Two-sided bounds for a Dirac particle in a hollow Gaussian well

In the continuum in three dimensions (ħ = c = 1, unit mass), the radial Dirac equations are G′ + κG/r = (1 + E − V)F and F′ − κF/r = (1 − E + V)G, with V = −0.3r²e^(−0.15r²). Bound the lowest level above −1 for κ = −1 (1s1/2), κ = −2 (2p3/2) and κ = 1 (2p1/2). Errors are relative to the binding energy 1 − E.

Bounds are rounded outwards (lower ones down, upper ones up). Errors come from the printed numbers.

Eliminating F shows that Q = ∫[(G′ + κG/r)²/(1 + E − V) + (1 − E + V)G²] dr vanishes on an eigenfunction. Its denominator is positive for E > −1, as V ≤ 0. Completing the square with any guess y(r) for −F/G gives Q ≥ ∫(1 + y²)(L − E)G² dr, where L = V + (1 − y² + y′ − 2κy/r)/(1 + y²). So E ≥ inf L. Since Q falls as E rises, any G with Q < 0 at a trial energy under 1 puts a level below it (Talman's minimax). Averages are taken in G². From a simple start, and with coefficients from convex optimization, each step adds the term that does best and can be rounded and proved in interval arithmetic, with near ties going to the shorter formula. A few of the others, picked by rank, are compared with it, using unrounded and uncertified optima. The tables give L at a few radii, the lower bound's error, and the time to round and prove it. Errors are measured from the middle of a validated node count's interval.

Take κ = −1 (1s1/2).
1. With y = 0.2, L = V + (0.96 + 0.4/r)/1.04 ≥ 0.332, tightest at r ≈ 2.7.
2. Adding r e^(−r) removes 66% of the error. That gain would be 80% as large with r/(1 + r²) and 20% with r/(2 + r). With y = 0.46 − 1.47r e^(−r), y′ + 2y/r = 0.92/r + 1.47(r − 3)e^(−r) and L ≥ 0.48, tightest at r ≈ 3.0.
3. Adding r e^(−2r) removes 47% of the error. That gain would be 67% as large with e^(−r) and 19% with 1/(0.1 + r). With y = 0.55 − 2.16r e^(−r) + 2.2r e^(−2r), y′ + 2y/r = 1.1/r + 2.16(r − 3)e^(−r) + 2.2(3 − 2r)e^(−2r) and L ≥ 0.516, tightest at r ≈ 1.2 and 3.2.
A node count gives 0.5569 < E < 0.5570.
step | L(0.8) | L(1.9) | L(2.8) | L(3.9) | L(6) | error | time
1 | 1.229 | 0.495 | 0.335 | 0.556 | 0.938 | 51% | 20 ms
2 | 0.515 | 0.608 | 0.488 | 0.557 | 0.767 | 17% | 80 ms
3 | 0.657 | 0.552 | 0.525 | 0.555 | 0.685 | 9.2% | 0.2 s
G = r e^(−0.48r) has ⟨V⟩ ≈ −0.45552 and ⟨0.48²/(1.656 − V)⟩ ≈ 0.11065, whose sum is below −0.344, so E ≤ 0.656 (22%). G = r^(5/2) e^(−1.03r) has ⟨V⟩ ≈ −0.55165 and ⟨(1.5/r − 1.03)²/(1.581 − V)⟩ ≈ 0.13171, whose sum is below −0.419, so E ≤ 0.581 (5.4%). The Schrödinger equation gives about 0.55833, rest mass included, which only the node count excludes.

Take κ = −2 (2p3/2).
1. With y = 0.3, L = V + (0.91 + 1.2/r)/1.09 ≥ 0.499, tightest at r ≈ 2.9.
2. Adding r e^(−r) removes 64% of the error. That gain would be 66% as large with r/(100 + r²). With y = 0.48 − 1.36r e^(−r), y′ + 4y/r = 1.92/r + 1.36(r − 5)e^(−r) and L ≥ 0.625, tightest at r ≈ 3.0 and ∞.
3. Adding r/√(4 + r²) removes 44% of the error. That gain would be 99% as large with r/(0.25 + r²). With y = 3 − 3.9r e^(−r) − 2.545r/√(4 + r²), y′ + 4y/r = 12/r + 3.9(r − 5)e^(−r) − 10.18(5 + r²)/(4 + r²)^(3/2) and L ≥ 0.656, tightest at r ≈ 1.8, 3.1 and ∞.
A node count gives 0.69527 < E < 0.69528.
step | L(1) | L(2.2) | L(3.1) | L(4.2) | L(6) | error | time
1 | 1.678 | 0.633 | 0.508 | 0.722 | 0.970 | 64% | 10 ms
2 | 0.660 | 0.695 | 0.627 | 0.737 | 0.869 | 23% | 0.1 s
3 | 1.108 | 0.665 | 0.658 | 0.711 | 0.797 | 13% | 0.2 s
G = r² e^(−0.7r) has ⟨V⟩ ≈ −0.46703 and ⟨0.7²/(1.757 − V)⟩ ≈ 0.22312, whose sum is below −0.243, so E ≤ 0.757 (20%). G = r² e^(−0.114r²) has ⟨V⟩ ≈ −0.560631 and ⟨(0.228r)²/(1.7039 − V)⟩ ≈ 0.264434, whose sum is below −0.2961, so E ≤ 0.7039 (2.8%).

Take κ = 1 (2p1/2).
1. With y = −1.9/r + 0.5, y′ − 2y/r = 5.7/r² − 1/r and L ≥ 0.559, tightest at r ≈ 3.0.
2. Adding r e^(−r) removes 81% of the error. That gain would be 79% as large with r/(25 + r²). With y = −0.7/r + 0.448 − 2.46r e^(−r), y′ − 2y/r = 2.1/r² − 0.896/r + 2.46(1 + r)e^(−r) and L ≥ 0.663, tightest at r ≈ 1.9, 3.4 and ∞.
A node count gives 0.6871 < E < 0.6872.
step | L(1) | L(2.1) | L(3.1) | L(4.2) | L(6) | error | time
1 | 1.005 | 0.737 | 0.560 | 0.705 | 0.878 | 41% | 0.1 s
2 | 0.886 | 0.670 | 0.667 | 0.689 | 0.747 | 7.7% | 0.1 s
G = r² e^(−0.66r) has ⟨V⟩ ≈ −0.44180 and ⟨(3/r − 0.66)²/(1.763 − V)⟩ ≈ 0.20431, whose sum is below −0.237, so E ≤ 0.763 (24%). G = r² e^(−0.103r²) has ⟨V⟩ ≈ −0.53660 and ⟨(3/r − 0.206r)²/(1.702 − V)⟩ ≈ 0.23828, whose sum is below −0.298, so E ≤ 0.702 (4.7%).

Without the node counts, the best bounds above put E(−2) − E(−1) between 0.07 and 0.19, and E(1) − E(−2) between −0.041 and 0.046, which leaves the sign of this spin–orbit splitting open.